A moment hierarchy for spins 3/2 on a polyhedron of 8 triangles and 8 quadrilaterals

All 14 sites have spin s = 3/2. H = Σ J Sᵢ·Sⱼ over 28 bonds:
J = 1 on the path 1–2–…–14, 1–3, 1–5, 1–9, 2–4, 2–8, 3–5, 4–7, 6–9, 6–11, 7–12, 8–14, 10–13, 10–14, 11–13, 12–14
It has 2.7×10⁸ states and 16 site symmetries. Enclose its ground-state energy E₀.

Bounds, including those in the coupled state's steps, are rounded outwards (lower ones down, upper ones up). Gaps and percentages come from the printed bounds.

Luttinger–Tisza. As a matrix, J + diag(μ) ⪰ 0 for μ = 3.03 on {1,2,4,5,10,11,12,14}, 0.86 on {3,13} and 3.96 on {6,7,8,9}. Then H + ½Σ μSᵢ² is a sum of squares, and E₀ ≥ −½Σ μ s(s+1) = −½(8×3.03×3.75 + 2×0.86×3.75 + 4×3.96×3.75) ≥ −78.375. With s² instead, unentangled states have ⟨H⟩ ≥ −47.025.

Or split H into solvable pieces and their symmetry images, and add up the minima. S(A) sums the spins on the sites A:
  0.5 S₆·S(5,7,9,11) ≥ −0.5×(3/2)×(6 + 1) = −5.25; likewise S₇·S(4,6,8,12), S₈·S(2,7,9,14) and S₉·S(1,6,8,10)
  0.25 S₁·S(2,5,9) ≥ −0.25×(3/2)×(9/2 + 1) = −2.0625 [8 images]
  0.25 S(1,2,3)² ≥ 0.25×(1/2)×(3/2) = 0.1875 [8 images]
  0.25 S₆·S(5,11) ≥ −0.25×(3/2)×(3 + 1) = −1.5; likewise S₇·S(4,12), S₈·S(2,14) and S₉·S(1,10)
Pairs in several pieces get their full J: 0.5 + 2×0.25 = 1 on 1–2, 1–9; 2×0.5 = 1 on 1–3, 6–7 (and pairs equivalent by symmetry). Subtract the squares' s(s+1) terms, 6×3.75 = 22.5. So E₀ ≥ −4×5.25 − 8×2.0625 + 8×0.1875 − 4×1.5 − 22.5 = −64.5. Luttinger–Tisza's optimum would make 0.5 S₆·S(5,7,9,11) ≈ −7.4, below its minimum.

From above, couple spins of sizes a and b to c (a ⊗ b → c), step by step. In a coupled state Sᵢ acts as gᵢS(A) (projection theorem), with g = 1 at first. Joining A to B adds the energy K times the product S(A)·S(B), where K = Σ J gᵢgⱼ over the bonds between them:
  Align S(1,4) to 3: g = 1/2.
  Align S(7,9,11,14) to 6: g = 1/4.
  Align S(10,12) to 3: g = 1/2.
  S(10,12) with S₁₃, 3 ⊗ 3/2 → 5/2: product (8.75 − 12 − 3.75)/2 = −3.5, K = 2×1×(1/2) = 1, energy −3.5; g scales by (12 − 3.5)/8.75 = 34/35 and 1/35.
  S(1,4) with S₃, 3 ⊗ 3/2 → 7/2: product (15.75 − 12 − 3.75)/2 = 0, K = 2×1×(1/2) = 1, energy 0; g scales by (12 + 0)/15.75 = 16/21 and 5/21.
  S(7,9,11,14) with S(10,12,13), 6 ⊗ 5/2 → 7/2: product (15.75 − 42 − 8.75)/2 = −17.5, K = 6×1×(1/4)×(17/35) + 2×1×(1/35)×(1/4) = 26/35, energy −13; g scales by (42 − 17.5)/15.75 = 14/9 and −5/9.
  S₅ with S(7,9…14), 3/2 ⊗ 7/2 → 5: product (30 − 3.75 − 15.75)/2 = 5.25, K = 0, energy 0; g scales by (3.75 + 5.25)/30 = 3/10 and 7/10.
  S(1,3,4) with S₈, 7/2 ⊗ 3/2 → 5: product (30 − 15.75 − 3.75)/2 = 5.25, K = 0, energy 0; g scales by (15.75 + 5.25)/30 = 7/10 and 3/10.
  S(5,7,9…14) with S₆, 5 ⊗ 3/2 → 7/2: product (15.75 − 30 − 3.75)/2 = −9, K = 1×(3/10) + 3×1×(49/180) = 67/60, energy −10.05; g scales by (30 − 9)/15.75 = 4/3 and −1/3.
  S₂ with S(5,6,7,9…14), 3/2 ⊗ 7/2 → 5: product (30 − 3.75 − 15.75)/2 = 5.25, K = 0, energy 0; g scales by (3.75 + 5.25)/30 = 3/10 and 7/10.
  S(1,3,4,8) with S(2,5,6,7,9…14), 5 ⊗ 5 → 0: product (0 − 30 − 30)/2 = −30, K > 0.86017, energy < −25.805.
So E₀ ≤ −3.5 − 13 − 10.05 − 25.805 = −52.355, with S = 0.

Matrix-product states of spin 1 keeping 10, 30, 100 and 300 multiplets (11 s) certify E₀ ≤ −53.660, −55.074, −55.133 and −55.135. From below, minimize ⟨H⟩ over moments that obey ⟨O†O⟩ ≥ 0 for O in a growing span of operators, and two commutator conditions that any ground state meets. Quadratics are Sᵢ·Sⱼ, Sᵢ×Sⱼ and the symmetric traceless tensors SᵢᵃSⱼᵇ (also with i = j). Gaps are relative to the best trial energy, −55.135:
  the identity and the 14 spins, which is Luttinger–Tisza with the best μ (14 moments, <0.1 s): E₀ ≥ −78.208, gap 42%
  + quadratics on the 28 bonds (145 moments, 0.1 s): E₀ ≥ −56.233, gap 2.0%
  + quadratics on 62 pairs within distance 2 (342 moments, 0.4 s): E₀ ≥ −55.847, gap 1.3%
  + quadratics on all 91 pairs (384 moments, 0.6 s): E₀ ≥ −55.668, gap 0.97%
  + ⟨[H, Sᵢ·Sⱼ×Sₖ]⟩ = 0 (384 moments, 0.6 s): E₀ ≥ −55.654, gap 0.94%
  + ⟨[O†, [H, O]]⟩ ≥ 0 (384 moments, 2 s): E₀ ≥ −55.606, gap 0.85%
  + Sᵢ(Sⱼ·Sₖ) and Sᵢ·Sⱼ×Sₖ on connected sites (2323 moments, 11 s): E₀ ≥ −55.386, gap 0.46%
So −3.9562 ≤ E₀/14 ≤ −3.9382. Entanglement gains at least −47.025 + 55.135 = 8.11, and the enclosure's width, 0.251, is 3.1% of that.

The quadratics gain 22.54 in reaching −55.668. That bound falls to −57.734 (9% of the gain lost) without Sᵢ·Sⱼ, falls to −67.682 (53% of the gain lost) without Sᵢ×Sⱼ and falls to −55.685 (under 1% of the gain lost) without the tensors.

Uncertified mean ⟨Sᵢ·Sⱼ⟩ in the last relaxation (trial state in brackets), for 64 of the 91 pairs:
  distance 1: −2.30 (−2.40) on 8 pairs like 1–2, −0.88 (−0.73) on 8 pairs like 1–3, −2.49 (−2.52) on 8 pairs like 1–9, −2.52 (−2.49) on 4 pairs like 6–7
  distance 2: 2.18 (2.18) on 4 pairs like 1–4, 2.01 (2.02) on 16 pairs like 1–6, 1.89 (1.92) on 4 pairs like 1–10
  distance 3: −2.03 (−2.06) on 8 pairs like 1–7
  distance 4: 1.82 (1.86) on 4 pairs like 1–12
The pieces' gap of 17% arises as the trial state's unrounded correlations give 0.5 S₆·S(5,7,9,11) ≈ −5.01 against −5.25, 0.25 S₁·S(2,5,9) ≈ −1.83 against −2.0625, 0.25 S(1,2,3)² ≈ 0.89 against 0.1875 and 0.25 S₆·S(5,11) ≈ −1.26 against −1.5.

With ⟨H⟩ at most the trial energy, quadratics and commutators certify that in any ground state ⟨Sᵢ·Sⱼ⟩, averaged over the 8 pairs like 1–3, is in [−1.1, −0.55], out of [−3.75, 2.25]. Likewise S(S+1) ≤ 4.9, so the total spin is at most 1.